A spin glass with local fields on the square lattice, repeating every 16 sites

The infinite square lattice consists of the integer points (x, y), with metric R² = x² + y². Spins σ = ±1 have H = −Σ J σσ′ − Σ η σ, with bonds on the pairs at R² = 1. The couplings have periods (4,0) and (0,4). Counting x from 0 along each row, the rows y = 0 to 3 of a cell are abcd, efgh, ijkl, mnop. Two letters name a bond, which may cross into the next cell. Unless listed, J = 1 and η = 0.

Sample 1: J = −1 on ad, cg, hl, mp; η = −1 on a, c; η = 1 on g, h; η = −2 on e.
Sample 2: J = −1 on bc, dp, il; η = −1 on f; η = 1 on g; η = −2 on d.
Sample 3: J = −1 on am, cg, dp, ei, fj, gh, jn, kl, mp, no; η = −1 on o; η = −2 on a, l, p; η = 2 on b, h, n.
Sample 4: J = −1 on ab, fg, jk; η = 1 on l; η = −2 on h.

Bound each sample's ground-state energy per cell, E₀, over all configurations of the infinite lattice.

Per cell, E = −S + 2W, where S is the sum of the strengths |J| and |η|, and W is that sum over the broken (positive) terms. A loop with a negative product of J, or a path [a…b] with a negative product of J and its two end fields, must break one of these terms. If such loops and paths are weighted so that those through each term add to at most its strength, their total weight is at most W. Those tried here repeat no letter, paths have at most 6 terms, and loops must close in the infinite lattice.

Sample 1 has S = 38. Its shortest candidate has 3 terms ([eh]), and the best weights give W ≥ 1. Breaking eh in every cell would pay for it, but gives bcgf no break. Allowing up to 4, 5, 6, 8 terms (12, 26, 64, 116 candidates) gives 5, 5, 17/3, 6.
The certificate puts weight 1 on [eh], ilpm, [adpoc]; 1/2 on bcgf, cdhg, ghlk, [efg], [eijkg], bcdhlkjf. So E₀ ≥ −38 + 2·6 = −26.
Setting σ = −1 on the whole cell breaks ad, cg, hl, mp, g, h (a single letter is a field), so W = 6 and E₀ = −26. The shortest loops and paths proved 17% of W. A ground state can break terms with spare strength only at zero density, and here these are ab, ae, am, bn, ef, ei, fj, ij, jn, ko, mn, no.

Sample 2 has S = 36. Its shortest candidate has 3 terms ([fg]), and the best weights give W ≥ 1. Breaking fg in every cell would pay for it, but gives adpm no break. Allowing up to 4 terms (9 candidates) gives 4.
The certificate puts weight 1 on [fg], adpm, bcon, ehli. So E₀ ≥ −36 + 2·4 = −28.
Setting σ = −1 on the whole cell breaks bc, dp, il, g, so W = 4 and E₀ = −28. The shortest loops and paths proved 25% of W. Strength is spare on ab, ae, bf, cd, cg, dh, ef, fj, gh, gk, ij, im, jk, jn, kl, ko, lp, mn, op, d.

Sample 3 has S = 45. Its shortest candidates have 3 terms ([ab], [hl]), and the best weights give W ≥ 2. Breaking ab, hl in every cell would pay for these, but gives adpm no break. Allowing up to 4 terms (19 candidates) gives 8.
The certificate puts weight 1 on [ab], [hl], adpm, bcon, fgkj, ijnm, [aeh], [lko]. So E₀ ≥ −45 + 2·8 = −29.
Setting σ = −1 only on a, g, i, j, k, l, o, p breaks ab, ad, ae, co, fg, hl, im, kl, so W = 8 and E₀ = −29. The shortest loops and paths proved 25% of W. Strength is spare on bf, cd, cg, dh, ef, ei, gh, il, lp, op, b, n, p.

Sample 4 has S = 35. Its shortest candidate has 3 terms ([hl]), and the best weights give W ≥ 1. Breaking hl in every cell would pay for it, but gives abfe no break. Allowing up to 4 terms (5 candidates) gives 4.
The certificate puts weight 1 on [hl], abnm, bcgf, jkon. So E₀ ≥ −35 + 2·4 = −27.
Setting σ = −1 on the whole cell breaks ab, fg, jk, l, so W = 4 and E₀ = −27. The shortest loops and paths proved 25% of W. Strength is spare on ad, ae, cd, co, dh, dp, ef, eh, ei, fj, gh, gk, ij, il, im, kl, lp, mp, op, h.

All this took 1 s.